³³S in the d5/2–s1/2–d3/2 shell model with a contact force

³³S is modelled as eight protons and nine neutrons outside an inert ¹⁶O core, in the finite basis of the orbits 0d5/2, 1s1/2 and 0d3/2 at ε = 0, 0.9 and 5.1 MeV. They interact only through the contact force −C b³ δ(r₁ − r₂), for oscillator orbitals of length b, with C = 100 MeV for pairs of isospin 0 and 60 MeV for isospin 1. Bound the ground-state energy E, the lowest of 13,029 levels.

Bounds are rounded outwards (lower ones down, upper ones up). Gaps come from the printed numbers, and each set of other percentages is rounded to sum to 100%, counting any unlisted rest.

Diagonal elements of the interaction V, in MeV:
d5/2–d5/2, J = 0…5: −3.00, −2.71, −0.69, −1.52, −0.29, −2.38
d5/2–s1/2, J = 2, 3: −0.79, −1.98 (T = 0) and −0.71, 0 (T = 1)
d5/2–d3/2, J = 1…4: −6.00, −2.38, −1.24, −2.38 (T = 0) and 0, −0.34, 0, −1.14 (T = 1)
s1/2–s1/2, J = 0, 1: −2.44, −4.07
s1/2–d3/2, J = 1, 2: −1.98, −1.19 (T = 0) and 0, −0.48 (T = 1)
d3/2–d3/2, J = 0…3: −2.00, −2.00, −0.40, −2.00
Between J = 0 pairs in d5/2, s1/2, d3/2, V ≈ [−3.00, −1.03, −2.45; −1.03, −2.44, −0.84; −2.45, −0.84, −2.00].

Average over all determinants of protons (d5/2)⁶ (s1/2)², neutrons (d5/2)⁶ (s1/2)² (d3/2)¹. Pair counts times means of the unrounded V, isospin 0 then 1, are 21·(−2.1429) + 45·(−0.6000) for d5/2–d5/2, 12·(−1.4881) + 36·(−0.2976) for d5/2–s1/2, 3·(−2.5001) + 9·(−0.5000) for d5/2–d3/2, 3·(−4.0676) + 3·(−2.4405) for s1/2–s1/2 and 1·(−1.4881) + 3·(−0.2976) for s1/2–d3/2. With Σε = 8.7, this centroid gives E ≤ −125.77.

H is the sum over 136 pairs of V + (ε₁ + ε₂)/16, whose lowest eigenvalues, with their (J, T), are at least −9.049 (1, 0), −5.349 (0, 1), −3.589 (3, 0) and −3.397 (2, 0). So E ≥ 136·(−9.049) ≥ −1230.67. By Sasaki's bound one pair state holds at most (17 − 1)/2 = 8 pairs, so filling the multiplets gives E ≥ 24·(−9.049) + 24·(−5.349) + 56·(−3.589) + 32·(−3.397) ≥ −655.24.

Minimizing ⟨H⟩ over two-body density matrices that obey necessary conditions gives a lower bound. Coupled to good angular momentum, the matrix has 63 entries, with ⟨T²⟩ ≥ 3/4. D, Q and G require ⟨O†O⟩ ≥ 0 for O = aa, a†a† and a†a, and T1 and T2 require ⟨O†O + OO†⟩ ≥ 0 for a†a†a† and a†a†a, in blocks labelled by the rank and isospin of O. Where a row's optimum clearly violates a block not yet imposed, one is named.
conditions | blocks, largest size | E ≥ | gap | violated eigenvalue | time
D | 10, 5 | −875.41 | 13121% | G(1, 0): −11 | 20 ms
DQ | 20, 5 | −226.33 | 1674% | G(1, 0): −1.6 | 30 ms
DG | 22, 8 | −144.78 | 235% | Q(2, 1): −0.21 | 80 ms
DQG | 32, 8 | −140.39 | 158% | T2(3/2, 1/2): −0.12 | 60 ms
+T1 | 45, 22 | −140.39 | 158% | T2(3/2, 1/2): −0.12 | 0.1 s
+T2 | 60, 66 | −137.23 | 102% | – | 0.8 s
From above, Hartree–Fock (0.1 s) gives −125.89 and diagonalization (13,029 states, 1 s) gives −131.44. So −137.23 ≤ E ≤ −131.44 MeV, with the lower bound from the +T2 row, whose own certificate isn't printed. Gaps to that upper bound are shares of 5.67 MeV, the trial state's gain below the centroid.

In the trial state, the DQG certificate's squares make up its gap of 8.95 MeV (G 81%, Q 19%). Of its 12 G blocks, these matter most. Listed, from unrounded values, are the lowest eigenvalue at the DQ optimum, the MeV lost if the block is dropped, its squares' value in the trial state, and the main transitions in its leading square.
block | eigenvalue | loss | value | transitions
(1, 0) | −1.63 | 15 | 1.25 | 57% d5/2→d5/2, 25% d3/2→d5/2, 14% s1/2→s1/2
(3, 0) | −1.55 | 4.5 | 0.95 | 45% d3/2→d5/2, 33% d5/2→d5/2, 15% d3/2→d3/2
(1, 1) | −0.35 | 3.8 | 2.45 | 41% d3/2→d5/2, 22% d5/2→d5/2, 16% s1/2→s1/2
(2, 0) | −1.36 | 3.0 | 0.66 | 38% s1/2→d5/2, 27% d5/2→s1/2, 26% d3/2→s1/2
(2, 1) | −0.31 | 2.0 | 1.61 | 30% d5/2→d5/2, 26% d3/2→d5/2, 15% s1/2→d5/2
(0, 1) | −0.01 | 0.68 | 0.21 | 59% s1/2→s1/2, 24% d5/2→d5/2, 17% d3/2→d3/2
(4, 1) | −0.31 | 0.023 | 0.10 | 81% d3/2→d5/2, 14% d5/2→d5/2, 5% d5/2→d3/2

The orbits' occupations (uncertified), and the number of pairs in the fullest J = 0 isotriplet, with I the total spin:
optimum | d5/2 | s1/2 | d3/2 | pairs | ⟨I²⟩
DQ | 9.04 | 3.04 | 4.92 | 14.64 | −175.7
DQG | 9.48 | 3.03 | 4.49 | 2.65 | 0.03
+T1 | 9.48 | 3.03 | 4.49 | 2.65 | 0.03
+T2 | 9.97 | 3.32 | 3.70 | 2.72 | 1.2
Hartree–Fock | 11.96 | 3.99 | 1.05 | 2.98 | 4.3
diagonalization | 10.62 | 3.70 | 2.68 | 3.03 | 3.8

With ⟨H⟩ ≤ −131.44 added, the last rung proves that the lowest state has, on average, 7.97 to 11.81 nucleons in d5/2, 0.66 to 4.00 in s1/2 and 1.34 to 5.99 in d3/2. So d5/2 holds at least 0.19 fewer than the 12 of simple filling.